A one-dimensional cluster A₂B₂ with contact forces

The real line holds two bosons A of mass 1 and two bosons B of mass 2. H = Σpᵢ²/2mᵢ + Σgᵢⱼδ(xᵢ − xⱼ) over six pairs (ħ = 1), where g(AA) = 0, g(AB) = −1 and g(BB) = −4. Is A₂B₂ stable, and where is the bottom E of its spectrum?

Decimal bounds, including those on the margin of stability, are rounded outwards (lower ones down, upper ones up). Percentages come from the printed bounds.

A pair of reduced mass μ has the cusp exp(−κ|x|), with κ = −μg: κ(AA) = 0 × 1/2 = 0, κ(AB) = 1 × 2/3 = 2/3 and κ(BB) = 4 × 1 = 4. So AB is bound at −½ × 2/3 × 1 = −1/3 and B₂ is bound at −½ × 4 × 4 = −8.

Hall–Post: the internal kinetic energy is the sum of the pairs' relative ones with weights (mᵢ + mⱼ)/6, and each weight divides that pair's energy. That gives E ≥ −4 × (1/3)/(1/2) − 8/(2/3) = −44/3 ≥ −14.6667.

Barta: E is at least the least Hψ/ψ of any positive ψ. The product ψ of the six cusps cancels every δ, and decays in each gap at the rate a = Σκ of the pairs spanning it. With vᵢ = −∂ᵢ ln ψ/mᵢ, the four orderings up to reflection have
ordering | a | v | Hψ/ψ = −Σ½mv² | probability
AABB | 4/3, 8/3, 16/3 | −4/3, −4/3, −4/3, 8/3 | −8/9 − 8/9 − 16/9 − 64/9 = −32/3 | 16/41
ABAB | 4/3, 16/3, 16/3 | −4/3, −2, 0, 8/3 | −8/9 − 4 − 64/9 = −12 | 8/41
ABBA | 4/3, 16/3, 4/3 | −4/3, −2, 2, 4/3 | −8/9 − 4 − 4 − 8/9 = −88/9 | 16/41
BAAB | 16/3, 16/3, 16/3 | −8/3, 0, 0, 8/3 | −64/9 − 64/9 = −128/9 | 1/41
The least value, in BAAB, proves E ≥ −128/9 ≥ −14.2223. The probabilities go as 1/Πa, halved for ABBA and BAAB with no separate mirror image, and averaging gives E ≤ −32/3 ≤ −10.6666.

The v need not be a gradient. Squaring ∂ᵢ + mᵢvᵢ proves E ≥ −max Σ½mv² whenever the separation speeds of two neighbours, before and after their exchange, add up to at least −2g: 0 for AA, 2 for AB and 8 for BB. The optimum rounds to this, with v reversed and negated in mirror images.
ordering | v | Σ½mv²
AABB | −1.35, −1.35, −1.33, 2.67 | 10.7203
ABAB | −1.51, −1.83, 0.15, 2.5 | 10.7502
ABBA | −1.65, −2, 2, 1.65 | 10.7225
BAAB | −2.32, 0, 0, 2.32 | 10.7648
In AABB, for instance, AA has 2 × 0 = 0, AB has 0.02 + 1.98 = 2 with ABAB and BB has 2 × 4 = 8. Hence E ≥ −10.7648.

For an upper bound, let the rate in a gap depend freely on the two groups that it separates: a = 1.5 for A–AB₂, 5.3 for B–A₂B, 2.8 for A₂–B₂ and 5.4 for AB–AB.
ordering | probability, rounded to sum to 1 | v | Σ½mv² | contacts Σga
AABB | 0.3987 | −1.5, −1.3, −1.25, 2.65 | 10.56 | −2.8 − 21.2 = −24
ABAB | 0.2067 | −1.5, −1.95, 0.1, 2.65 | 11.96 | −1.5 − 5.4 − 5.3 = −12.2
ABBA | 0.3653 | −1.5, −1.95, 1.95, 1.5 | 9.855 | −1.5 − 21.6 − 1.5 = −24.6
BAAB | 0.0293 | −2.65, −0.1, 0.1, 2.65 | 14.06 | −5.3 − 5.3 = −10.6
The unrounded entries give E ≤ −10.6962, and sums of 3, 8 and 24 such functions, with identical particles told apart and then symmetrized, give −10.7001, −10.7076 and −10.7089 (1.0 s).

Against E ≤ −10.7089, relative gaps are 37% for Hall–Post, 33% for Barta and 0.19% for the unrounded v, whose bound is −10.7291 (10 ms). Uncertified, the optimum's multipliers (and the trial state) give probability 0.417 (0.408) to AABB, 0.330 (0.350) to ABBA and 0.218 (0.211) to ABAB, the trial state's three likeliest orderings, while ⟨δ⟩ is 0.73 (0.75) for AA, 1.27 (1.26) for AB and 4.09 (4.09) for BB.

The same bound on the fragments gives thresholds of at least −9.3509 for A + AB₂, −8 for A₂ + B₂, at least −0.6863 for B + A₂B and −2/3 for AB + AB. So A₂B₂ is stable, by at least 1.3580, or about 13% of |E|.